Raising a lower bound with cutting planes, one fixed square at a time: 4 electrons in 4 orbitals of GeC at 1.95 Å

GeC, with its nuclei 1.95 Å apart along z. We keep 4 electrons in 4 localized ROHF/def2-TZVP orbitals of the triplet, and freeze the other 34. Filled in the mean field: 1 = πx(Ge–C). Half filled: 2 = πy(Ge–C), 3 = σ(Ge–C). Empty: 4 = πx*(Ge–C).

Let a_p and b_p remove an up and a down electron from orbital p, and E_pq = a_p†a_q + b_p†b_q. Then H = Σ h_pq E_pq + ½ Σ (pq|rs) (E_pq E_rs − δ_qr E_ps) is defined by these rounded integrals, with h_pq = h_qp and (pq|rs) = (qp|rs) = (rs|pq). Any others are set to zero. That can drop small repulsion integrals, apart from their mean field, which we add to h. With that and the rounding, this H is only a model of the active space. Energies are in millihartree.
h11 = −1320, h22 = −1503, h33 = −1552, h44 = −1210, h14 = 267
(11|11) = 344, (11|22) = 351, (11|33) = 347, (11|44) = 348, (22|22) = 482, (22|33) = 441, (22|44) = 368, (33|33) = 518, (33|44) = 376, (44|44) = 375
(12|12) = 15, (13|13) = 16, (14|14) = 111, (23|23) = 29, (24|24) = 13, (34|34) = 23
(11|14) = −49, (22|14) = −112, (33|14) = −119, (44|14) = −61
(12|24) = −10, (13|34) = −13

E₀ is the lowest energy of this finite-basis H for 4 electrons with total spin 1. ⟨H⟩ is linear in the moments γ_pq = ⟨E_pq⟩ and Γ(pq|rs) = ⟨E_pq E_rs⟩ − δ_qr γ_ps, the spin-free one- and two-electron reduced density matrices (RDMs). As H is real, we can take the state to be real, with γ_pq = γ_qp and Γ(pq|rs) = Γ(rs|pq) = Γ(qp|sr). Minimizing ⟨H⟩ over all values of the moments that meet a chosen set of necessary conditions is a semidefinite program, and gives a lower bound (the variational 2-RDM method, or bootstrap).

Our operators are the excitations E_pq, the triplet excitations M_pq = √6 b_p†a_q, the singlet pairs S_pq = b_q a_p + b_p a_q, the triplet pairs T_pq = √6 a_q a_p, the hole pairs S† and T†, and c_p = √2 a_p and c†. The square roots only clear fractions. Averaging a state over all directions of its spin leaves γ and Γ unchanged, so we always do so, for trial states too. Then γ and Γ determine the averages of our operators' products. Normal ordering gives
⟨E_pq†E_rs⟩ = δ_pr γ_qs + Γ(qp|rs)
⟨M_pq†M_rs⟩ = 3δ_pr γ_qs − Γ(qp|rs) − 2Γ(qs|rp)
⟨S_pq†S_rs⟩ = Γ(pr|qs) + Γ(ps|qr)
⟨T_pq†T_rs⟩ = Γ(pr|qs) − Γ(ps|qr)
For holes, add 2δ_pq w_rs + 2δ_rs w_pq − δ_ps w_rq − δ_rq w_ps to each Γ(pq|rs), where w = δ − γ.

The N-representability conditions that we impose are:
- Sum rules, two for the number of electrons and one for the total spin: R = Σ γ_pp − 4, R_pq = Σ_r Γ(pq|rr) − 3γ_pq and V = Σ Γ(pq|qp) + 4 are zero.
- Box bounds: 0 ≤ γ_pp ≤ 2, 0 ≤ Γ(pp|qq) ≤ 4, and any other γ is within ±1 and Γ within ±2.
- ⟨A†A⟩ ≥ 0 for each single operator A above.
- The square O†O has ⟨O†O⟩ ≥ 0 for every real combination O of the operators in a chosen basis, so that their moment matrix ⟨A†B⟩ is positive semidefinite. It has a block for each type of operator, and the constant 1 counts as type E. Complete blocks give the P (S, T), Q (S†, T†) and G (E, M) conditions.

This H is small enough to diagonalize, so we do that first. To make a trial state, we take the main kets of the exact lowest state, and optimize and round their amplitudes. This trial state, which we don't normalize, gives an upper bound. In its kets, pq creates the singlet pair a_p†b_q† + a_q†b_p†, pp creates a_p†b_p†, and a lone p creates a_p†.
ψ = 50|11 2 3⟩ − 15|44 2 3⟩ + 7|13 2 4⟩ − 6|24 1 3⟩
Its energy is U ≈ −3614.066, and its correlation energy, counted from its first ket, is 40. The orbitals hold 1.79, 1.00, 1.00 and 0.21 electrons. By the gap we mean U minus the lower bound, and by a gain or loss a rise or fall of the lower bound. We also solve with complete blocks beforehand, and use that bound and E₀ to judge our progress and decide when to stop.

We start with an empty basis. The bound is then −4656.

Instead of enlarging the basis, we now add cutting planes: single conditions ⟨O†O⟩ ≥ 0, in which O has up to 4 terms with fixed coefficients. The problem is then a linear program. The most violated cut on a few operators is the lowest eigenvector of their moment matrix at the minimizer. We also try 1 − θ times that matrix plus θ times the trial state's, which favours an O that nearly annihilates ψ. The eigenvectors are scaled and rounded to integers.

If the square averages to −v at the minimizer and to s in ψ, then moving the minimizer a fraction v/(v + s) of the way to ψ satisfies the cut. So its gain has the ceiling gap × v/(v + s). At each step we search all the operators, in the basis or not, for small sets that give a violated cut, and shortlist up to ten by cheap estimates that use ψ. We make their cuts for θ = 0, 0.5, 0.8 and 0.95, and discard any that the minimizer satisfies. We try the rest by solving again, and keep the best. Those that we show or work through are picked afterwards: the winner, and a random sample that favours cuts from the same set. Choices are made before rounding, and ties or very near ties are broken arbitrarily. Gains, losses and computed bounds follow from the rounded gaps, so a very small gain or loss shows as zero. Moments, matrix entries, weights and other diagnostics are each rounded from unrounded values, so they can disagree in the last digits, or show as zero when small. Numbers are computed in floating point unless they are called proved. Proved bounds are rounded outwards, and the windows between them come from the printed numbers. By the minimizer we mean the optimal moments, taken near their analytic centre if they aren't unique.

Step 1, showing only what we keep:
step | gap | θ | O | ⟨O†O⟩ | in ψ | ceiling | gain
1 | 1042 | 0.95 | 3 M11 − 3 M14 + 2 M44 − M33 | −213 | 8.2 | 1003 | 342

The dual solution is a certificate: it writes ⟨H⟩ as the bound plus nonnegative terms, such as weighted squares. A term's slack is its value in ψ, so the slacks add up to the gap and show where the bound, or ψ, falls short. In a tight certificate, an operator's square can therefore have a large weight only if the operator nearly annihilates ψ. A certificate's split into squares isn't unique, so squares that we quote in different places can come from different splits.

Step 2. The gap is 700. We try 17 cuts, and show 4.
Terms with most slack, taking at most one from each block: 111(2 + Γ(14|14)) has 164; 29(2 + Γ(23|23)) has 58; 26(2 − Γ(13|43)) has 52.
The minimizer has Γ(12|42) = 2 (0.00 in ψ; coefficient −20 in ⟨H⟩, counting every term with this moment) and Γ(13|43) = 2 (0.00 in ψ; coefficient −26 in ⟨H⟩). For A = S14†, B = S22† and C = S33†,
⟨A†A⟩ = 2 − γ11 − γ44 + Γ(11|44) + Γ(14|41) = 0
⟨A†B⟩ = 2Γ(12|42) = 4, ⟨B†B⟩ = 4 − 4γ22 + 2Γ(22|22) = 0
⟨A†C⟩ = 2Γ(13|43) = 4, ⟨B†C⟩ = 2Γ(23|23) = −4, ⟨C†C⟩ = 4 − 4γ33 + 2Γ(33|33) = 0
In ψ, these entries are 0.00; 0, 0; 0, 0, 0.
θ | O | ⟨O†O⟩ | in ψ | ceiling | gain
0 | A − B − C | −24 | <0.1 | 700 | 132
0.95 | 2 S22 + 2 S33 + 2 S44 + S11 | −144 | 0.6 | 697 | 173
0 | S11 + S44 | −8.0 | 1.7 | 577 | 222
0 | S11† + S22† + S33† + S44† | −48 | 1.7 | 676 | 176
We keep the square of S11 + S44.

Step 3. The gap is 478. We try 11 cuts, and show 6.
Terms with most slack: 29(2 + Γ(23|23)) has 58; 26(2 − Γ(13|43)) has 52; the square of S11 + S44 with weight 28 has 47.
The minimizer has Γ(23|23) = −2 (0.00 in ψ; coefficient 29 in ⟨H⟩) and Γ(24|24) = −2 (0.00 in ψ; coefficient 13 in ⟨H⟩). For A = S22, B = S33 and C = S44,
⟨A†A⟩ = 2Γ(22|22) = 0
⟨A†B⟩ = 2Γ(23|23) = −4, ⟨B†B⟩ = 2Γ(33|33) = 0
⟨A†C⟩ = 2Γ(24|24) = −4, ⟨B†C⟩ = 2Γ(34|34) = −4, ⟨C†C⟩ = 2Γ(44|44) = 0
In ψ, these entries are 0; 0, 0; 0, 0, 0.31.
θ | O | ⟨O†O⟩ | in ψ | ceiling | gain
0 | A + B + C | −24 | 0.3 | 472 | 98
0.95 | 2A + 2B + C | −64 | 0.3 | 476 | 110
0.8 | M13 + M34 | −12 | 0.6 | 455 | 52
0 | S11 + S22 + S33 + S44 | −40 | 1.7 | 459 | 144
0.5 | S22 + S33 | −8.0 | 0 | 478 | 58
0 | S14† − S22† − S33† | −24 | <0.1 | 478 | 132
We keep the square of S11 + S22 + S33 + S44.

Step 4. The gap is 334. We try 11 cuts, and show 5.
Terms with most slack: 26(2 − Γ(13|43)) has 52; the square of S11 + S44 with weight 24 has 40; 20(2 − Γ(12|42)) has 40.
The minimizer has Γ(12|42) = 2 (0.00 in ψ; coefficient −20 in ⟨H⟩) and Γ(13|43) = 2 (0.00 in ψ; coefficient −26 in ⟨H⟩). For A = S14, B = S22 and C = S33,
⟨A†A⟩ = Γ(11|44) + Γ(14|41) = 0
⟨A†B⟩ = 2Γ(12|42) = 4, ⟨B†B⟩ = 2Γ(22|22) = 0
⟨A†C⟩ = 2Γ(13|43) = 4, ⟨B†C⟩ = 2Γ(23|23) = −4, ⟨C†C⟩ = 2Γ(33|33) = 0
In ψ, these entries are 0.00; 0, 0; 0, 0, 0.
θ | O | ⟨O†O⟩ | in ψ | ceiling | gain
0 | A − B − C | −24 | <0.1 | 334 | 94
0.5 | S14 − S22 + S44 | −24 | 0.3 | 330 | 58
0 | S14† − S22† − S33† | −24 | <0.1 | 334 | 94
0.5 | S14† − S22† + S44† | −26 | 3.5 | 294 | 64
0.95 | S14† − S33† | −8.0 | <0.01 | 334 | 52
We keep the square of S14 − S22 − S33.

Step 5. The gap is 240.3. We try 15 cuts, and show 5.
Terms with most slack: the square of S11 + S44 with weight 24 has 41; 20(2 − Γ(12|24)) has 34.
The minimizer has Γ(13|43) = 2 (0.00 in ψ; coefficient −26 in ⟨H⟩). For A = M13 and B = M34,
⟨A†A⟩ = 3γ33 − 2Γ(11|33) − Γ(13|31) = 0
⟨A†B⟩ = −3Γ(13|43) = −6, ⟨B†B⟩ = 3γ44 − 2Γ(33|44) − Γ(34|43) = 0
In ψ, these entries are 0.28; 0, 0.29.
θ | O | ⟨O†O⟩ | in ψ | ceiling | gain
0 | A + B | −12 | 0.6 | 229 | 12.0
0.95 | 2 E12 − E42 | −8.0 | 0.31 | 231 | 19.6
0 | M14 + M22 + M41 − M44 | −44 | 10 | 196 | 51.6
0.8 | S12 − S24 | −8.0 | 0.50 | 226 | 26.4
0.95 | 2 S14 + S44 | −16 | 0.4 | 234 | 32.0
We keep the square of M14 + M22 + M41 − M44.

Step 6. The gap is 188.7. We try 17 cuts, and show 8.
The minimizer has Γ(34|34) = −2 (0.00 in ψ; coefficient 23 in ⟨H⟩). For A = M34 and B = M43,
⟨A†A⟩ = 3γ44 − 2Γ(33|44) − Γ(34|43) = 0
⟨A†B⟩ = −3Γ(34|34) = 6, ⟨B†B⟩ = 3γ33 − 2Γ(33|44) − Γ(34|43) = 0
In ψ, these entries are 0.29; 0, 2.65.
θ | O | ⟨O†O⟩ | in ψ | ceiling | gain
0 | A − B | −12 | 2.9 | 152 | 12.1
0.8 | 2A − B | −24 | 3.8 | 163 | 10.8
0.95 | 5A − B | −60 | 10 | 162 | 3.6
0.5 | M31 + M34 | −15 | 2.3 | 164 | 8.6
0.8 | S14 + S22 − S33 | −16 | <0.1 | 189 | 12.0
0.5 | S33 + S44 | −8.0 | 0.31 | 182 | 16.0
0 | S14† − S33† − S44† | −18 | 3.4 | 159 | 27.4
0.5 | 2 S33† + S44† | −16 | 3.5 | 155 | 14.9
We keep the square of S14† − S33† − S44†.

Step 7. The gap is 161.3. We try 12 cuts, and show 5.
The minimizer has Γ(14|33) = 2 (−0.01 in ψ; coefficient −238 in ⟨H⟩). For A = E14 and B = E33,
⟨A†A⟩ = γ44 + Γ(14|41) = 0
⟨A†B⟩ = Γ(14|33) = 2, ⟨B†B⟩ = γ33 + Γ(33|33) = 1
In ψ, these entries are 0.16; −0.01, 1.
θ | O | ⟨O†O⟩ | in ψ | ceiling | gain
0 | A − B | −3.0 | 1.2 | 115 | 7.6
0.5 | 2A − B | −7.0 | 1.7 | 130 | 9.7
0.95 | E14 + E22 − E33 | −8.0 | 0.16 | 158 | 17.2
0.95 | 3 E14 + 2 E22 − 2 E33 + E41 | −68 | <0.1 | 161 | 17.9
0 | 2 S11† + S44† | −4.0 | 0.55 | 142 | 1.0
We keep the square of 3 E14 + 2 E22 − 2 E33 + E41. To see why E14 and E41 go together, note that E14|44 2 3⟩ = E41|11 2 3⟩. These kets have amplitudes −15 and 50 in ψ, so they cancel in E14 + 0.3 E41. Its square averages to 0.0004 in ψ, against 0.16 for E14 alone.

Step 8. The gap is 143.4. We try 8 cuts, and show 5.
Terms with most slack: the square of S11 + S44 with weight 27 has 46; the square of M14 + M22 + M41 − M44 with weight 2.1 has 21; the square of M11 − M14 + 0.67 M44 − 0.33 M33 with weight 20 has 19.
The minimizer has Γ(12|42) = 2 (0.00 in ψ; coefficient −20 in ⟨H⟩) and Γ(24|24) = 2 (0.00 in ψ; coefficient 13 in ⟨H⟩). For A = M12, B = M24 and C = M42,
⟨A†A⟩ = 3γ22 − 2Γ(11|22) − Γ(12|21) = 1.85
⟨A†B⟩ = −3Γ(12|42) = −6, ⟨B†B⟩ = 3γ44 − 2Γ(22|44) − Γ(24|42) = 0
⟨A†C⟩ = −Γ(12|24) − 2Γ(14|22) = −5.40, ⟨B†C⟩ = −3Γ(24|24) = −6, ⟨C†C⟩ = 3γ22 − 2Γ(22|44) − Γ(24|42) = 0.22
In ψ, these entries are 0.29; 0, 0.30; −0.26, 0, 2.66.
θ | O | ⟨O†O⟩ | in ψ | ceiling | gain
0 | A + B + C | −33 | 2.7 | 133 | 7.8
0.95 | 2A + 2B + C | −86 | 4.0 | 137 | 8.0
0.8 | S14 − S22 | −8.0 | <0.01 | 143 | 6.6
0.95 | S11† + S14† + S33† | −18 | 0.3 | 141 | 5.8
0.95 | S14† − S22† + S33† | −16 | <0.1 | 143 | 6.6
We keep the square of 2 M12 + 2 M24 + M42.

Step 9. The gap is 135.4. We try 15 cuts, and show 4.
The minimizer has Γ(12|24) = 2 (0.29 in ψ; coefficient −20 in ⟨H⟩) and γ14 = −1 (−0.01 in ψ; coefficient 534 in ⟨H⟩). For A = S12† and B = S24†,
⟨A†A⟩ = 2 − γ11 − γ22 + Γ(11|22) + Γ(12|21) = 0
⟨A†B⟩ = −γ14 + Γ(12|24) + Γ(14|22) = 2.73, ⟨B†B⟩ = 2 − γ22 − γ44 + Γ(22|44) + Γ(24|42) = 0.64
In ψ, these entries are 0.14; 0.287, 0.91.
θ | O | ⟨O†O⟩ | in ψ | ceiling | gain
0 | A − B | −4.8 | 0.48 | 123 | 6.7
0.8 | 2A − B | −10 | 0.3 | 131 | 8.3
0.95 | 2 S33† − S14† − S22† | −31 | <0.1 | 135 | 7.6
0 | S14† − S33† | −7.6 | <0.01 | 135 | 6.4
We keep the square of 2 S12† − S24†. Note that S12†|13 2 4⟩ = S24†|11 2 3⟩ and S12†|24 1 3⟩ = −S24†|11 2 3⟩. In ψ, |13 2 4⟩, |24 1 3⟩ and |11 2 3⟩ have amplitudes 7, −6 and 50, so they cancel in S12† − 0.26 S24†. Its square averages to 0.049 in ψ, against 0.14 for S12† alone.

Step 10. The gap is 127.1. We try 11 cuts, and show 4.
The minimizer has Γ(23|23) = 2 (0.00 in ψ; coefficient 29 in ⟨H⟩). For A = S22 and B = S33,
⟨A†A⟩ = 2Γ(22|22) = 0
⟨A†B⟩ = 2Γ(23|23) = 4, ⟨B†B⟩ = 2Γ(33|33) = 0
In ψ, these entries are 0; 0, 0.
θ | O | ⟨O†O⟩ | in ψ | ceiling | gain
0 | A − B | −8.0 | 0 | 127 | 6.4
0.95 | 3 E14 + E41 | −4.0 | 0.02 | 126 | 0.3
0.8 | S14† + S22† − S33† | −16 | <0.1 | 127 | 6.0
0.8 | S22† − S33† | −8.0 | 0 | 127 | 6.4
We keep the square of S22 − S33.

Step 11. The gap is 120.7. We try 14 cuts, and show 7.
The minimizer has Γ(13|13) = −2 (0.00 in ψ; coefficient 16 in ⟨H⟩) and Γ(24|24) = 2 (0.00 in ψ; coefficient 13 in ⟨H⟩). For A = S11, B = S22, C = S33 and D = S44,
⟨A†A⟩ = 2Γ(11|11) = 4
⟨A†B⟩ = 2Γ(12|12) = 2.85, ⟨B†B⟩ = 2Γ(22|22) = 0
⟨A†C⟩ = 2Γ(13|13) = −4, ⟨B†C⟩ = 2Γ(23|23) = 0, ⟨C†C⟩ = 2Γ(33|33) = 0
⟨A†D⟩ = 2Γ(14|14) = −2, ⟨B†D⟩ = 2Γ(24|24) = 4, ⟨C†D⟩ = 2Γ(34|34) = −2.85, ⟨D†D⟩ = 2Γ(44|44) = 0
In ψ, these entries are 3.454; 0, 0; 0, 0, 0; −1.036, 0, 0, 0.31.
θ | O | ⟨O†O⟩ | in ψ | ceiling | gain
0 | A − B + C + D | −27 | 1.7 | 114 | 2.7
0.5 | 2B − 2C − 2D − A | −86 | 0.6 | 120 | 5.0
0.8 | 2B − 2D − A − C | −67 | 0.6 | 120 | 5.1
0.95 | 3D − 2B + 2C + A | −118 | <0.1 | 121 | 5.7
0.8 | 2 S22 − 2 S44 − S11 | −47 | 0.6 | 119 | 5.2
0 | 2 S44 + S11 | −4.0 | 0.55 | 106 | 0.4
0 | 2 S11† + S44† | −4.0 | 0.55 | 106 | 0.4
We keep the square of 3 S44 − 2 S22 + 2 S33 + S11. Note that S44|44 2 3⟩ = S11|11 2 3⟩. These kets have amplitudes −15 and 50 in ψ, so they cancel in S44 + 0.3 S11. Its square averages to 0 in ψ, against 0.31 for S44 alone.

Step 12. The gap is 115.0. We try 14 cuts, and show 7.
The minimizer has γ14 = 1 (−0.01 in ψ; coefficient 534 in ⟨H⟩) and γ44 = 1 (0.21 in ψ). For A = S14† and B = S44†,
⟨A†A⟩ = 2 − γ11 − γ44 + Γ(11|44) + Γ(14|41) = 0
⟨A†B⟩ = −2γ14 + 2Γ(14|44) = −2.99, ⟨B†B⟩ = 4 − 4γ44 + 2Γ(44|44) = 0
In ψ, these entries are 0.0003; 0.035, 3.45.
θ | O | ⟨O†O⟩ | in ψ | ceiling | gain
0 | A + B | −6.0 | 3.5 | 73 | 5.0
0.5 | 2A + B | −12 | 3.6 | 88 | 6.6
0.8 | 4A + B | −24 | 3.7 | 100 | 7.0
0.95 | 19A + B | −114 | 4.9 | 110 | 7.3
0.8 | 2 M12 − M21 + M42 | −40 | 5.4 | 101 | 1.7
0.8 | S11† + S14† + S22† | −22 | 0.3 | 113 | 2.8
0.8 | S14† − S33† | −8.0 | <0.01 | 115 | 2.3
We keep the square of 19 S14† + S44†.

Steps 13 to 19, showing only what we keep:
step | gap | θ | O | ⟨O†O⟩ | in ψ | ceiling | gain
13 | 107.7 | 0 | S11 + S14 + S22 | −22 | 3.4 | 93 | 2.4
14 | 105.3 | 0 | 3 E14 + E41 | −1.3 | 0.02 | 104 | 1.3
15 | 104.0 | 0.8 | 4 E14 − 3 E33 + 2 E11 + 2 E41 | −80 | 2.6 | 101 | 8.8
16 | 95.2 | 0.8 | 2 M13 + 2 M34 + M31 | −43 | 3.7 | 88 | 7.3
17 | 87.9 | 0.95 | 12 S22 − S11 | −95 | 3.5 | 85 | 4.0
18 | 83.9 | 0 | 3 S34† − 2 S13† | −14 | 5.2 | 61 | 2.4
19 | 81.5 | 0.95 | 3 E14 − 2 E22 + E11 + E41 | −37 | 0.4 | 81 | 6.7

With 19 cuts, the bound is −3688.9 and the gap is 74.8. We stop here to keep the program small. These are the cuts' weights in the final certificate, and what each is now worth:
step | gain when added | weight now | loss if removed now
1 | 342 | 0.65 | 7.6
2 | 222 | 5.7 | 16.5
3 | 144 | 4.4 | 125.1
4 | 94 | 4.9 | 37.8
5 | 51.6 | 2.1 | 30.4
6 | 27.4 | 0 | 0.0
7 | 17.9 | 0 | 0.0
8 | 8.0 | 0.025 | 0.1
9 | 8.3 | 0.70 | 1.4
10 | 6.4 | 1.0 | 7.5
11 | 5.7 | 0.23 | 16.7
12 | 7.3 | 0.073 | 3.6
13 | 2.4 | 0 | 0.0
14 | 1.3 | 8.4 | 14.4
15 | 8.8 | 1.1 | 12.4
16 | 7.3 | 0.27 | 8.4
17 | 4.0 | 0.012 | 0.5
18 | 2.4 | 1.4 | 8.8
19 | 6.7 | 2.2 | 6.7
Putting the cuts' terms into the basis instead (29 more operators), so that the solver can choose the coefficients, leaves a gap of 12.05.

For comparison, we can always take the most violated cut that we find, with θ = 0. To offset the factors √6, we divide the violations in blocks M, T and T† by 3 before comparing them. That gives these cuts and gaps: S11 + S22 + S33 + S44 → 882; S11 + S14 − S22 + S44 → 739; S11 + S14 − S33 + S44 → 500; S11† + S14† + S22† → 421; S14 + S22 − S33 → 407; S11† + S22† − S33† → 395; S14 + S22 + S33 + S44 → 391; 2 S11† + 2 S14† − S22† − S33† → 381; S22 − S33 + S44 → 335; 2 S14† + 2 S44† + S11† → 222.0. After as many cuts, the search above had 120.7.

Completing every block, which gives all of P, Q and G, would leave a gap of 3.23. Adding the T1 and T2 conditions as well, ⟨O†O + OO†⟩ ≥ 0 for every cubic O, would leave 0.052.

For a proof in whole numbers, we take the conditions that we chose, and leave out operators or split blocks wherever that loses little. We then search for whole numbers near their sum-of-squares certificate for 20⟨H⟩, by lattice reduction and simulated annealing, having found nothing good enough for 2⟨H⟩, 4⟨H⟩ or 10⟨H⟩.

Single squares, with |O|² = O†O: 190|E12|² + 177|3 E14 + E41|² + 55|3 E14 − 2 E22 + E11 + E41|² + 24|4 E14 − 3 E33 + 2 E11 + 2 E41|² + 50|M24|² + 8|3 M11 − 3 M14 + 2 M44 − M33|² + 50|M14 + M22 + M41 − M44|² + 5|2 M13 + 2 M34 + M31|² + 85|S11 + S22 + S33 + S44|² + 86|S11 + S44|² + 100|S14 − S22 − S33|² + 20|S22 − S33|² + 5|3 S44 − 2 S22 + 2 S33 + S11|² + 179|S33†|² + 470|S23†|² + 46|S11†|² + |19 S14† + S44†|² + 34|3 S34† − 2 S13†|² + 787|T14|²
Sum rules: −17448 R + 3006 R11 − 3404 R14 + 4234 R22 + 4088 R33 + 3126 R44 + 55 V
Subtract the averages of all these from 20⟨H⟩. For example, these coefficients of 20⟨H⟩ split as follows:
γ14: 10680 = 374 (single squares) + 10212 (sum rules) + 94 (remainder)
Γ(12|21): 300 = 190 (single squares) + 110 (sum rules)
Γ(12|24): −400 = −400 (single squares)
Γ(13|31): 320 = 207 (single squares) + 110 (sum rules) + 3 (remainder)
Γ(13|34): −520 = −524 (single squares) + 4 (remainder)
Γ(14|14): 2220 = 2220 (single squares)
Γ(14|33): −4760 = −1360 (single squares) − 3404 (sum rules) + 4 (remainder)
Γ(14|41): 2220 = 2110 (single squares) + 110 (sum rules)
Γ(23|32): 580 = 470 (single squares) + 110 (sum rules)
The remainder is −73462 − 113γ11 + 94γ14 + 3γ44 − 4Γ(11|14) + 20Γ(11|44) + 3Γ(13|31) + 4Γ(13|34) + 4Γ(14|22) + 4Γ(14|33) + 11Γ(22|22) + 28Γ(22|33) + 40Γ(24|24) + 37Γ(33|33) + 8Γ(33|44) + 381Γ(44|44), which by the box bounds is at least −73900.
So E₀ ≥ −73900/20. The computed bound was −3688.9, so this shorter proof gives up 6.1.

With the trial state, we have proved −3695.0 ≤ E₀ ≤ −3614.0, a window of 81.0, or 2.0 times ψ's correlation energy. Our earlier diagonalization gave E₀ ≈ −3614.1, so the lower bound is off by 80.9 and the upper by 0.1.